Covering a molecule with small reduced density matrices: one N=O bond and one lone pair of nitroxyl with its N–O bond stretched to 1.35 Å

Nitroxyl (HNO, SMILES N=O), with its N–O bond stretched from 1.20 to 1.35 Å. It lies in the xy plane. We keep 6 electrons in 5 localized RHF/cc-pVDZ orbitals, and freeze the other 10. Filled in the mean field: 1 = σ(N–O), 2 = p(O), 3 = πz(N–O). Empty: 4 = πz*(N–O), 5 = σ*(N–O).

H = Σ h_pq E_pq + ½ Σ (pq|rs)(E_pq E_rs − δ_qr E_ps), where E_pq = a_p†a_q + b_p†b_q, and a and b annihilate up and down electrons. Our bounds are for this finite model, defined by these rounded integrals, with h_pq = h_qp, (pq|rs) = (qp|rs) = (rs|pq) and all others zero. All energies are in millihartree.
h11 = −4193, h22 = −3634, h33 = −3305, h44 = −2954, h55 = −3074, h12 = −18, h15 = 447, h25 = 7, h34 = 463
(11|11) = 827, (11|22) = 618, (11|33) = 593, (11|44) = 583, (11|55) = 743, (22|22) = 798, (22|33) = 559, (22|44) = 506, (22|55) = 599, (33|33) = 550, (33|44) = 543, (33|55) = 572, (44|44) = 592, (44|55) = 592, (55|55) = 727
(12|12) = 42, (13|13) = 53, (14|14) = 23, (15|15) = 207, (23|23) = 24, (24|24) = 17, (25|25) = 31, (34|34) = 190, (35|35) = 28, (45|45) = 36
(11|12) = 3, (11|15) = −33, (11|25) = −1, (11|34) = −29, (22|12) = 4, (22|15) = −177, (22|25) = −4, (22|34) = −182, (33|12) = 2, (33|15) = −48, (33|25) = −1, (33|34) = −61, (44|12) = 2, (44|15) = 18, (44|34) = 20, (55|12) = 4, (55|15) = −20, (55|25) = −1, (55|34) = −19
(12|25) = −31, (12|34) = −1, (13|35) = −5, (13|45) = 38, (14|35) = 25, (14|45) = 5, (15|25) = 3, (15|34) = 156, (23|24) = −19, (25|34) = 2, (35|45) = 1

We want to raise a lower bound on the energy E of the lowest singlet by treating small clusters of orbitals exactly. Which clusters should they be, and how much does it matter that they agree where they overlap? The variational 2-RDM (two-electron reduced density matrix) lower bound, or bootstrap, is a semidefinite program. Its unknowns are the one- and two-body moments (expectation values), and it minimizes ⟨H⟩ under conditions that the true state meets. The moments that it finds, the minimizer, need not be those of any state. They can be taken real, and averaged over spin rotations and the changes of orbitals' signs that leave H unchanged. We start with the sum rules ⟨N⟩ = 6, ⟨E_pq N⟩ = 6⟨E_pq⟩ and ⟨S²⟩ = 0, and with ⟨O†O⟩ ≥ 0 for every O that removes two electrons (the P condition), adds two (Q) or moves one (G). At each step we try several further conditions, and keep the cheapest that gains at least three quarters as much as the best.

For orbital 1, say, n1 = E11, m1 = 2 − n1, S1 is its spin, and z1, s1 and d1 project on zero, single and double occupation. A configuration lists the number of electrons in each orbital. The upper bound comes from a trial state, here the lowest singlet eigenvector, at −13353.923. Its main configurations, with their weights rounded down, are 22200 90.4%, 22020 6.4%, 12111 1.6%, 02202 0.64%, 22110 0.53%, 02022 0.13%. Numbers are computed in floating point unless they are called proved. Proved bounds are rounded outwards. Unproved energies and gains can be off by 1 in their last digit, as we round them so that they add up. Working uses the printed numbers, an expectation value given without working uses the unrounded moments, and a 0 may be a small number rounded.

Step 1. P, Q and G give −13358.133, which leaves a gap of 4.210. We show a few of the moments, rounded, in units of 10⁻⁴. We mostly pick ones that differ a lot from the trial state's, or that a test below depends on.
moment | meaning | trial state | minimizer
d5 | σ*(N–O) doubly occupied | 86 | 108
n4 | electrons in πz*(N–O) | 1543 | 1660
m1n5 | holes in σ(N–O) times electrons in σ*(N–O) | 480 | 560
m3n4 | holes in πz(N–O) times electrons in πz*(N–O) | 2852 | 3102
S1·S5 | spin correlation of σ(N–O) and σ*(N–O) | −93 | −100
S3·S5 | spin correlation of πz(N–O) and σ*(N–O) | 40 | 52
E51E43 | electrons from σ(N–O) to σ*(N–O) and from πz(N–O) to πz*(N–O) | −2218 | −2339
Against the trial state, the minimizer changes the terms of H that move no electrons by +6.71. Among the others, it saves most on moving two electrons from σ(N–O) and πz(N–O) to πz*(N–O) and σ*(N–O) (−3.90), then a pair from σ(N–O) to σ*(N–O) (−3.83), then a pair from πz(N–O) to πz*(N–O) (−3.71).

Erdahl's T1 condition is ⟨O†O + OO†⟩ ≥ 0 for any sum O of products of three annihilators. The three-body terms cancel. T2 is like T1, but for products of a creator followed by two annihilators. The negative eigenvalues of the whole T1 matrix, over spin orbitals, add up to −275 in those units, with most weight on products of the orbitals 134 (21%), 345 (19%), 145 (16%) and 135 (9%). Those of T2 add up to −2126, led by 4†34 (7%), 3†34 (7%), 3†15 (5%) and 4†14 (5%).

To find the numbered tests, we scan thousands of simple inequalities at the minimizer, and pick a few that it breaks, favouring short ones with a large estimated gain.

(1) This tests a diagonal element of T2 on σ(N–O), πz(N–O) and σ*(N–O), with u = E35a1, writing (u,v) for ⟨u†v + vu†⟩.
(u,u) = ⟨m1 − ½ m1m3 − ½ m1n5 + ½ m3n5 − 2 S3·S5⟩ = 351 − ½(226) − ½(560) + ½(232) − 2(52) = −30, which is impossible. The trial state gives 13.

(2) The spin of σ*(N–O) can't pair fully with σ(N–O) and πz*(N–O) at once. They have spin j ≤ 1, and its product with a spin ½ is at least −(j + 1)/2. So S5·(S1 + S4) ≥ −s5.
⟨s5 + S1·S5 + S4·S5⟩ = 160 + (−100) + (−76) = −16, which is impossible. The trial state gives 2.2.

We can ask that a few orbitals have a positive reduced density matrix, with only the electron numbers and spins that the other orbitals can complete. Its higher moments are new unknowns, shared with any other condition on those orbitals.
A condition's cost is its number of Lagrange multipliers: one for an equation or inequality, and r(r + 1)/2 for each spin block with r rows, which makes 1000 for P, Q and G. Its least eigenvalue is that of its matrix at the current minimizer, in the moments' units, with a row for each distinct product of operators. Its gain is the rise in the bound when we add it and solve again. A density matrix has a row for each allowed state. Higher moments are chosen to make the least eigenvalue as large as possible, even where kept conditions share them.
We rank the small sets of orbitals by an estimate of their gain, and try the leading ones and a few others.
condition | cost | least eigenvalue | gain
density matrix of {1,2,5} | 91 | −1.4 | 0.346
density matrix of {1,3,4} | 91 | −3.3 | 0.402
density matrix of {1,3,5} | 91 | −2.1 | 0.756
density matrix of {1,4,5} | 91 | −2.2 | 0.609
density matrix of {2,3,4} | 91 | −0.71 | 0.208
We keep the density matrix of {1,3,5}, and the gap falls to 3.454.

T2′ extends T2 by letting each of its two squares add its own single annihilators, on any of the same orbitals, to O. Braces limit O to some orbitals. Doublet or quartet limits O to that spin.
How much of that density matrix was needed? Each of these follows from it, and is tried in its place.
condition | cost | least eigenvalue | gain | part of its gain
T1 on {1,3,5} | 37 | −7.2 | 0.015 | 2%
quartet T2 on {1,3,5} | 45 | −13 | 0.421 | 56%
density matrices of {1,3}, {1,5} and {3,5} | 45 | −5.8 | 0.107 | 14%
T2′ on {1,3,5} | 606 | −26 | 0.540 | 71%
T1 on {1,3,5} plus T2′ on {1,3,5} | 643 | – | 0.540 | 71%

Step 2.
moment | meaning | trial state | minimizer
n4 | electrons in πz*(N–O) | 1543 | 1614
m1m3 | holes in σ(N–O) times holes in πz(N–O) | 220 | 244
m3n4 | holes in πz(N–O) times electrons in πz*(N–O) | 2852 | 3023
E51² | a pair from σ(N–O) to σ*(N–O) | −1722 | −1879
E41E53 | electrons from σ(N–O) to πz*(N–O) and from πz(N–O) to σ*(N–O) | 143 | 310

(3) This tests the amplitude for moving an electron from πz(N–O) to πz*(N–O) with the T2 operators u = E14a3 and v = E13a3.
(u,u) = ⟨m3 − ½ m1m3 + ½ m1n4 − ½ m3n4 − 2 S1·S4⟩ = 1599 − ½(244) + ½(248) − ½(3023) − 2(35) = 19.5
(v,v) = ⟨½ m1 + z3 − ½ m1m3⟩ = ½(356) + 710 − ½(244) = 766
(u,v) = ⟨−½ E43m3 + ½ E41E13⟩ = −½(−339) + ½(−23) = 158
For O = 5u − v, (O,O) = 25(19.5) + 766 − 10(158) = −326.5, which is impossible. The trial state gives 295.

An independent density matrix keeps its higher moments to itself, which matters only if it has two or more orbitals in common with another.
condition | cost | least eigenvalue | gain if independent | gain
density matrix of {1,3,4} | 91 | −2.1 | 0.287 | 0.519
density matrix of {1,4,5} | 91 | −0.42 | 0.064 | 0.073
density matrix of {2,3,4} | 91 | −0.67 | – | 0.073
density matrix of {2,4,5} | 91 | −0.34 | – | 0.082
density matrix of {3,4,5} | 91 | −1.3 | 0.371 | 0.558
We keep the density matrix of {3,4,5}, and the gap falls to 2.896.

Step 3. The unit is now 10⁻⁵.
moment | meaning | trial state | minimizer
z2 | p(O) empty | 78 | 148
S1·S3 | spin correlation of σ(N–O) and πz(N–O) | −715 | −471
S2·S4 | spin correlation of p(O) and πz*(N–O) | 0 | −34
S4·S5 | spin correlation of πz*(N–O) and σ*(N–O) | −716 | −458
E51² | a pair from σ(N–O) to σ*(N–O) | −17224 | −18742

The negative eigenvalues of T1 add up to −3583, led by 134 (18%), 345 (17%), 145 (12%) and 135 (11%). Those of T2 add up to −22916, led by 4†34 (6%), 3†34 (6%), 1†34 (6%) and 4†15 (6%).

(4) The spin of p(O) can't pair fully with πz(N–O) and πz*(N–O) at once. They have spin j ≤ 1. So S2·(S3 + S4) ≥ −s2.
⟨s2 + S2·S3 + S2·S4⟩ = 35 + (−29) + (−34) = −28, which is impossible. The trial state gives 2.3.

condition | cost | least eigenvalue | gain if independent | gain
density matrix of {1,2,5} | 91 | −9.6 | 0.195 | 0.198
density matrix of {1,3,4} | 91 | −6.5 | 0.041 | 0.069
density matrix of {2,3,4} | 91 | −2.7 | 0.056 | 0.063
density matrix of {2,4,5} | 91 | −5.4 | 0.121 | 0.124
The last addition has cut the gain of the density matrix of {1,3,4} from 0.519 to 0.069. We keep the density matrix of {1,2,5}, and the gap falls to 2.698.

In one more step we solve with 4 conditions, but the one that we would keep narrows the gap by only 4%. We stop without it.

These three additions cost 273. Leaving out each addition in turn would lose 0.577, 0.729 and 0.198. For comparison, P, Q and G would leave 2.498 with the density matrices of all triples at a cost of 910, or 1.664 with all of T1 at a cost of 875, or 0.199 with all of T2′ at a cost of 10455.

For the conditions that we kept, the Lagrange multipliers write H as a constant plus terms with nonnegative expectation values (a sum-of-squares certificate, too long to print). Rounding them and the trial state, checking in exact arithmetic and rounding the result outwards proves −13356.621 ≤ E ≤ −13353.922.
Evaluating the certificate in the trial state shows where the remaining gap is, rounded so as to add up: 0.164 in P, 0.546 in Q, 1.840 in G, 0.066 in the density matrix of {1,3,5}, 0.060 in the density matrix of {3,4,5} and 0.022 in the density matrix of {1,2,5}.